Three protons and eight neutrons in the 0h11/2 shell with a Gaussian force: bounds on the lowest I = 29/2, T = 5/2 level

Three protons and eight neutrons occupy one j = 11/2 orbit, a finite basis of 24 states. In MeV,
H = −2 n₀ − 1.93 n₁ − 1.82 n₂ − 1.67 n₃ − 1.52 n₄ − 1.38 n₅ − 1.26 n₆ − 1.19 n₇ − 1.16 n₈ − 1.2 n₉ − 1.34 n₁₀ − 1.73 n₁₁,
where n_J counts the pairs of angular momentum J = 0, …, 11 (isospin 1 for even J, 0 for odd). The pair energies come, scaled and rounded, from an attraction ∝ exp(−r²/μ²) that is the same in all partial waves, with μ = 2 in units of the oscillator length. Bound E, the lowest of the 204 levels with total spin I = 29/2 and isospin T = 5/2.

Bounds are rounded outwards (lower ones down, upper ones up), and the certificate's collected terms down. Gaps and percentages come from the printed numbers.

⟨H⟩ depends only on the mean n_J ≥ 0, so minimizing it under any conditions that every state obeys bounds E from below. There are 11·10/2 = 55 pairs, so E ≥ 55·(−2) = −110. Written as a sum over pairs, T² fixes Y = n₀ + n₂ + n₄ + n₆ + n₈ + n₁₀ at T(T + 1)/2 + 3·11·9/8 = 83/2. Likewise I² fixes X = 2 n₁ + 6 n₂ + 12 n₃ + 20 n₄ + 30 n₅ + 42 n₆ + 56 n₇ + 72 n₈ + 90 n₉ + 110 n₁₀ + 132 n₁₁ at I(I + 1) + 11·9·j(j + 1) = 899/4 + 14157/4 = 3764. These sum rules give −94.463, at n₀ ≈ 23.48, n₁₀ = 991/55 and n₁₁ = 27/2.

The square of the rank-k multipole operator (k = 2, …, 11) can't be negative. Recoupled into pairs, it is G_k = 11 + 2 Σ R_k(J) n_J ≥ 0, with R_k(J) = −12(−1)^J{11/2 11/2 J; 11/2 11/2 k} (a 6j symbol). The isovector one (k ≥ 1) is G′_k = 33 + 2 (Σ_(J even) − 3 Σ_(J odd)) R_k(J) n_J ≥ 0. The SO(5) quasi-spin Casimir gives n₀ = [(11 − v)(19 − v)/4 + t(t + 1) − 35/4]/12 at seniority v and reduced isospin t. State counting allows (v, t) = (3, 1/2), (5, 5/2), (5, 3/2), (5, 1/2) and (7, 5/2), with n₀ = 2, 7/4, 4/3, 13/12 and 1, and two more, down to 1/3, so 1/3 ≤ n₀ ≤ 2.

Of these 23 inequalities the minimum violates twelve. Each step imposes the violated one that raises the bound most. Only the closest runners-up are named, and bounds come from the unrounded minima.
1. G₃ = 11 − (6006 n₀ + 4998 n₁ + 3198 n₂ + 1006 n₃ − 1058 n₄ − 2450 n₅ − 2730 n₆ − 1722 n₇ + 294 n₈ + 2358 n₉ + 2574 n₁₀ − 2178 n₁₁)/3003 is −41.6 there. Imposing G₃ ≥ 0 gives E ≥ −87.508, at n₂ ≈ 12.42, n₄ ≈ 14.35, n₁₀ ≈ 14.73 and n₁₁ = 27/2. In its place, G₁₁ (which was −36) would give −89.321, G′₃ (which was −59) would give −90.462 and G₅ (which was −46) would give −91.056.
2. G′₁ = 33 − (286 n₀ − 834 n₁ + 262 n₂ − 714 n₃ + 206 n₄ − 498 n₅ + 118 n₆ − 186 n₇ − 2 n₈ + 222 n₉ − 154 n₁₀ + 726 n₁₁)/143 is −63.1 there. Imposing G′₁ ≥ 0 gives E ≥ −84.208, at n₁ ≈ 4.34, n₂ ≈ 1.24, n₄ ≈ 21.00, n₁₀ ≈ 19.26 and n₁₁ ≈ 9.16. In its place, G₁₁ (which was −9.2) would give −85.859, G′₃ (which was −17) would give −86.142 and G₄ (which was −3.9) would give −87.481.
3. G₄ = 11 + (6006 n₀ + 4326 n₁ + 1614 n₂ − 1058 n₃ − 2593 n₄ − 2345 n₅ − 525 n₆ + 1659 n₇ + 2373 n₈ + 333 n₉ − 2871 n₁₀ + 1089 n₁₁)/3003 is −15.3 there. Imposing G₄ ≥ 0 gives E ≥ −83.542, at n₀ ≈ 3.71, n₁ ≈ 4.34, n₄ ≈ 11.02, n₆ ≈ 9.09, n₁₀ ≈ 17.67 and n₁₁ ≈ 9.16. In its place, G′₄ (which was −32) would give −83.905.
4. G′₂ = 33 + (10010 n₀ − 27510 n₁ + 7562 n₂ − 15990 n₃ + 2690 n₄ + 210 n₅ − 2590 n₆ + 13314 n₇ − 5110 n₈ + 12090 n₉ − 550 n₁₀ − 18150 n₁₁)/5005 is −17.4 there. Imposing G′₂ ≥ 0 gives E ≥ −83.061, at n₀ ≈ 5.75, n₁ ≈ 2.13, n₄ ≈ 8.73, n₅ ≈ 2.82, n₆ ≈ 8.85, n₁₀ ≈ 18.18 and n₁₁ ≈ 8.56. In its place, G₅ (which was −9.4) would give −83.138.
5. G₅ = 11 − (14586 n₀ + 8466 n₁ − 102 n₂ − 5950 n₃ − 5695 n₄ − 307 n₅ + 4953 n₆ + 4269 n₇ − 2445 n₈ − 5625 n₉ + 4851 n₁₀ − 1089 n₁₁)/7293 is −12.9 there. Imposing G₅ ≥ 0 gives E ≥ −82.538, at n₂ ≈ 10.88, n₃ ≈ 3.23, n₄ ≈ 1.90, n₅ ≈ 1.72, n₆ ≈ 9.08, n₈ ≈ 2.60, n₁₀ ≈ 17.04 and n₁₁ ≈ 8.54. In its place, n₀ ≤ 2 would give −82.962.
6. G′₃ = 33 − (6006 n₀ − 14994 n₁ + 3198 n₂ − 3018 n₃ − 1058 n₄ + 7350 n₅ − 2730 n₆ + 5166 n₇ + 294 n₈ − 7074 n₉ + 2574 n₁₀ + 6534 n₁₁)/3003 is −4.1 there. Imposing G′₃ ≥ 0 gives E ≥ −82.462, at n₂ ≈ 10.35, n₃ ≈ 3.95, n₄ ≈ 2.47, n₅ ≈ 0.258, n₆ ≈ 9.41, n₇ ≈ 0.838, n₈ ≈ 2.13, n₁₀ ≈ 17.15 and n₁₁ ≈ 8.45. In its place, G₁₁ (which was −0.70) would give −82.506.
7. G₈ = 11 + (92378 n₀ − 646 n₁ − 47158 n₂ + 4522 n₃ + 36499 n₄ − 15485 n₅ − 25365 n₆ + 36411 n₇ − 22287 n₈ + 7681 n₉ − 1463 n₁₀ + 121 n₁₁)/46189 is −3.4 there. Imposing G₈ ≥ 0 gives E ≥ −82.449, at n₀ ≈ 0.587, n₂ ≈ 9.15, n₃ ≈ 3.95, n₄ ≈ 3.44, n₅ ≈ 0.252, n₆ ≈ 8.90, n₇ ≈ 0.850, n₈ ≈ 2.33, n₁₀ ≈ 17.10 and n₁₁ ≈ 8.45. In its place, n₀ ≥ 1/3 would give −82.454.
8. G₁₁ = 11 − (1352078 n₀ − 1144066 n₁ + 817190 n₂ − 490314 n₃ + 245157 n₄ − 100947 n₅ + 33649 n₆ − 8855 n₇ + 1771 n₈ − 253 n₉ + 23 n₁₀ − n₁₁)/676039 is −0.018 there. Imposing G₁₁ ≥ 0 gives E ≥ −82.449, at n₀ ≈ 0.581, n₁ ≈ 0.0240, n₂ ≈ 9.14, n₃ ≈ 3.90, n₄ ≈ 3.47, n₅ ≈ 0.287, n₆ ≈ 8.87, n₇ ≈ 0.840, n₈ ≈ 2.34, n₁₀ ≈ 17.10 and n₁₁ ≈ 8.45.
Now all 23 hold. For a certificate, subtract the conditions with rounded multipliers, collect terms, and give all 55 pairs the lowest coefficient:
H ≥ H − 0.2637 G₃ − 0.08872 G′₁ − 0.1396 G₄ − 0.06079 G′₂ − 0.0574 G₅ − 0.01484 G′₃ − 0.004064 G₈ − 0.008396 G₁₁ − 0.3639 (Y − 83/2) − 0.004768 (X − 3764)
≥ 22.42029 − 1.90670 n₀ − 1.90667 n₁ − 1.90672 n₂ − 1.90670 n₃ − 1.90671 n₄ − 1.90668 n₅ − 1.90667 n₆ − 1.90664 n₇ − 1.90668 n₈ − 1.52656 n₉ − 1.90673 n₁₀ − 1.90668 n₁₁
≥ 22.42029 − 55·1.90673 ≥ −82.450. The unrounded certificate, which isn't printed, proves the stronger −82.449.
Leaving out one group at a time, the linear program falls to −85.971 without the odd-rank G_k, to −84.825 without the G′_k and to −83.878 without the even-rank G_k, and can spare seniority.

Trial states in this sector bound E from above. One of greatest G₂, with n_J ≈ 0.96, 0.67, 4.20, 1.59, 6.07, 1.67, 7.13, 1.61, 8.75, 2.54, 14.39, 5.42, gives E ≤ −77.796. The best I = 29/2, T = 5/2 vector in 1,106 determinants (0.1 s), with n_J ≈ 0.99, 0.67, 4.21, 1.58, 6.02, 1.66, 7.13, 1.62, 8.79, 2.55, 14.37, 5.42, gives E ≤ −77.799. The best vector's excess of 4.651 MeV over −82.450 comes from the certificate's terms (multiplier times value in the unrounded state), led by 0.08872·12.6 for G′₁ (24%), 0.38017·2.55 for n₉ (21%), 0.06079·12.5 for G′₂ (16%), 0.2637·2.54 for G₃ (14%) and 0.1396·4.27 for G₄ (13%).

For O of the form a†a†a† (T1) or a†a†a (T2), the three-body terms of O†O + OO† ≥ 0 cancel, which leaves 61 matrix conditions on the n_J, of size ≤ 12. Step 8 violates 36, above all T2 at rank 7/2 and isospin 1/2. That one implies 3 n₀ + 17 n₁ + 6 n₂ + 8 n₃ + 18 n₄ − 5 n₅ + 8 n₆ − 8 n₇ + 16 n₈ + 97 n₉ − 23 n₁₀ − 25 n₁₁ ≥ 0, where step 8 has −354, and this cut alone gives −81.218. With all 61, a minimum (uncertified) has n_J ≈ 1.18, 0.90, 4.80, 1.46, 6.43, 1.48, 6.85, 1.11, 7.60, 2.23, 14.64, 6.32.
conditions | E ≥ | gap | time
sum rules | −94.463 | 741% | <1 ms
linear program | −82.449 | 207% | 7 ms
+ T1 | −80.182 | 106% | 50 ms
+ T2 | −79.086 | 57% | 0.1 s
Gaps to the upper bound are shares of the 2.249 MeV of binding below −75.550, the mean energy of all T = 5/2 states. So −79.086 ≤ E ≤ −77.799 MeV, with the lower bound from the T2 row, whose own certificate isn't printed.

Nearby spins have these numbers of levels, two lower bounds and upper bound.
I | levels | linear program | + T1, T2 | E ≤
21/2 | 306 | −82.937 | −79.608 | −78.308
23/2 | 288 | −82.835 | −79.493 | −78.280
25/2 | 261 | −82.716 | −79.368 | −78.066
27/2 | 235 | −82.587 | −79.232 | −78.025
29/2 | 204 | −82.449 | −79.086 | −77.799
31/2 | 176 | −82.299 | −78.929 | −77.709
33/2 | 146 | −82.139 | −78.762 | −77.474
35/2 | 121 | −81.967 | −78.583 | −77.357
A further trial vector, of unrestricted spin, puts the lowest T = 5/2 level at or below −78.932. Run on all 30 possible spins, listed or not, the linear program leaves I ≤ 57/2 for it, the least bound among the rest being −78.831 at I = 59/2. Adding T1 and T2 leaves I ≤ 29/2, the least bound among the rest being −78.929 at I = 31/2.